Onsager's bound for 40 fermions with eight internal states around a charge 40

In atomic units and in the continuum, 40 fermions of unit mass, each with eight internal states, around a fixed charge 40 have H = Σ (pᵢ²/2 − 40/rᵢ) + Σ 1/rᵢⱼ, with 780 pairs. Bound the lowest energy E.

Final and intermediate bounds are rounded outwards (lower ones down, upper ones up), with their coefficients rounded in the safe direction. Gaps and percentages come from the printed numbers.

1. Bare shells. The repulsion is positive and can be dropped. The levels −800/n², with 8n² places each, fill as 8, 32, so E ≥ −800·(8 + 32/4) = −12800.

2. Screened shells. Let v = δ/(e^(δr) − 1). Lowering the centrifugal 1/r² to v² + δv makes −40v solvable (Eckart), with levels −(40/n − nδ/2)²/2 for all ℓ < n. Once n²δ ≥ 80 a level counts as 0, which is higher. Their filled sum is at least
S = −4(40 − δ/2)² − 16(20 − δ)² = −12800 + 800δ − 17δ².
A cloud with potential Q(1/r − v) turns p²/2 − 40/r into Q/40 of the screened operator plus 1 − Q/40 of the bare one, and each is filled separately.

3. One kernel for everything. The kernel w = 1/r − v has a positive Fourier transform (Mathieu's inequality), and w(0) = δ/2. So the w-energy of 40 unit charges and a central −Q, self-energies included, isn't negative: Σ 1/rᵢⱼ ≥ QΣ w(rᵢ) − (40 + Q²)δ/4. Here and below, the rows show the best Q from a scan of integers, and a few others.
Q = 20: E ≥ (1/2)S − (1/2)·12800 − (40/4 + 400/4)δ ≥ −12800 + 290δ − 8.5δ², at least −10327 for δ = 17.
Q = 27: E ≥ (27/40)S − (13/40)·12800 − (40/4 + 729/4)δ ≥ −12800 + 347.7δ − 11.48δ², at least −10168 for δ = 15.
Q = 40: E ≥ S − (40/4 + 1600/4)δ ≥ −12800 + 390δ − 17δ², at least −10567 for δ = 11.

4. Onsager's inequality. The kernel (1 − e^(−μr))/r < 1/r is positive definite, and completing its square about a potential u(r)/r with u(0) = 0 gives Σ 1/rᵢⱼ ≥ Σ u(rᵢ)/rᵢ − ½∫(u′² + u″²/μ²)dr − 20μ. For u = Q(1 − rv) the integral term is Q²(δ + δ³/(5μ²))(15 − π²)/36, and (15 − π²)/36 < 1/7. The best μ/δ is near (Q²/350)^(1/3).
Q = 20, μ = δ: E ≥ (1/2)S − (1/2)·12800 − (400/7 + 400/(35·1²) + 40·1/2)δ ≥ −12800 + 311.4δ − 8.5δ², at least −9949 for δ = 18.
Q = 30, μ = 1.4δ: E ≥ (3/4)S − (1/4)·12800 − (900/7 + 900/(35·1.4²) + 40·1.4/2)δ ≥ −12800 + 430.3δ − 12.75δ², at least −9170 for δ = 17.
Q = 40, μ = 1.7δ: E ≥ S − (1600/7 + 1600/(35·1.7²) + 40·1.7/2)δ ≥ −12800 + 521.6δ − 17δ², at least −8801 for δ = 15.

5. A trial state. For this bound, take the filling 1s⁸ 2p²⁴ 2s⁸, which needn't be the atom's own. Average over determinants and drop exchange. By Newton's theorem each pair repels by at most ⟨1/r⟩ of its later member, so each subshell sees a point charge Z* and can be hydrogenic. Within a nodeless one there is a further factor 1 − C(4n, 2n)/16ⁿ, at most 5/8 for 1s and 0.73 for 2p. Some combination of hydrogenic 1s and 2s is orthogonal to the 1s already chosen, and serves as 2s with energy at most −Z*²/8.
1s⁸: Z* = 40 − 3.5·5/8 = 37.8125, energy −8·37.8125²/2 ≤ −5719
2p²⁴: Z* = 40 − 8 − 11.5·0.73 = 23.605, energy −24·23.605²/8 ≤ −1671
2s⁸: Z* = 40 − 32 − 3.5 = 4.5, energy −8·4.5²/8 ≤ −20
The sum gives E ≤ −7410.

Result: −8801 ≤ E ≤ −7410. Relative to the trial state's total binding, 7410, the gaps are 72.7% (no repulsion), 37.2% (Onsager, one kernel) and 18.8% (Onsager). Screening with Q = 40 closes 74.2% of the first gap.

Uncertified slack: at Q = 40 and δ = 15 the true one-particle levels are 1s⁸ −528.1, 2s⁸ −12.5, 2p²⁴ −0.33. They sum to about −4333, against S ≈ −4625, so step 2 loses 292. A numerical mean field with exchange gives −7665, which is 255 below the trial bound. That leaves 844 of the gap 1391 to Onsager's step and that estimate's own error.

Second case. 40 fermions of unit mass, each with eight internal states, around a fixed charge 52 have H = Σ (pᵢ²/2 − 52/rᵢ) + Σ 1/rᵢⱼ, with 780 pairs.

1. Bare shells. The levels −1352/n², with 8n² places each, fill as 8, 32, so E ≥ −1352·(8 + 32/4) ≥ −21640.

2. Screened shells. Their filled sum is at least
S = −4(52 − δ/2)² − 16(26 − δ)² = −21632 + 1040δ − 17δ².

3. One kernel for everything.
Q = 20: E ≥ (5/13)S − (8/13)·21640 − (40/4 + 400/4)δ ≥ −21640 + 290δ − 6.539δ², at least −18430 for δ = 22.
Q = 27: E ≥ (27/52)S − (25/52)·21640 − (40/4 + 729/4)δ ≥ −21640 + 347.7δ − 8.827δ², at least −18220 for δ = 20.
Q = 40: E ≥ (10/13)S − (3/13)·21640 − (40/4 + 1600/4)δ ≥ −21640 + 390δ − 13.08δ², at least −18740 for δ = 15.

4. Onsager's inequality. The kernel (1 − e^(−μr))/r < 1/r is positive definite, and completing its square about a potential u(r)/r with u(0) = 0 gives Σ 1/rᵢⱼ ≥ Σ u(rᵢ)/rᵢ − ½∫(u′² + u″²/μ²)dr − 20μ. The best μ/δ is near (Q²/350)^(1/3).
Q = 20, μ = δ: E ≥ (5/13)S − (8/13)·21640 − (400/7 + 400/(35·1²) + 40·1/2)δ ≥ −21640 + 311.4δ − 6.539δ², at least −17940 for δ = 24.
Q = 30, μ = 1.4δ: E ≥ (15/26)S − (11/26)·21640 − (900/7 + 900/(35·1.4²) + 40·1.4/2)δ ≥ −21640 + 430.3δ − 9.808δ², at least −16930 for δ = 22.
Q = 40, μ = 1.7δ: E ≥ (10/13)S − (3/13)·21640 − (1600/7 + 1600/(35·1.7²) + 40·1.7/2)δ ≥ −21640 + 521.6δ − 13.08δ², at least −16440 for δ = 20.
Q = 46, μ = 1.8δ: E ≥ (23/26)S − (3/26)·21640 − (2116/7 + 2116/(35·1.8²) + 40·1.8/2)δ ≥ −21640 + 563.0δ − 15.04δ², at least −16380 for δ = 19.

5. A trial state.
1s⁸: Z* = 52 − 3.5·5/8 = 49.8125, energy −8·49.8125²/2 ≤ −9925
2p²⁴: Z* = 52 − 8 − 11.5·0.73 = 35.605, energy −24·35.605²/8 ≤ −3803
2s⁸: Z* = 52 − 32 − 3.5 = 16.5, energy −8·16.5²/8 ≤ −272
The sum gives E ≤ −14000.

Result: −16380 ≤ E ≤ −14000. Relative to the trial state's total binding, 14000, the gaps are 54.6% (no repulsion), 30.1% (Onsager, one kernel) and 17.0% (Onsager). Screening with Q = 46 closes 68.8% of the first gap.

Uncertified slack: at Q = 46 and δ = 19 the true one-particle levels are 1s⁸ −955, 2s⁸ −58, 2p²⁴ −38. They sum to about −9016, against (23/26)S − (3/26)·21640 ≈ −9582, so step 2 loses 566. A numerical mean field with exchange gives −14541, which is 541 below the trial bound. That leaves 1273 of the gap 2380 to Onsager's step and that estimate's own error.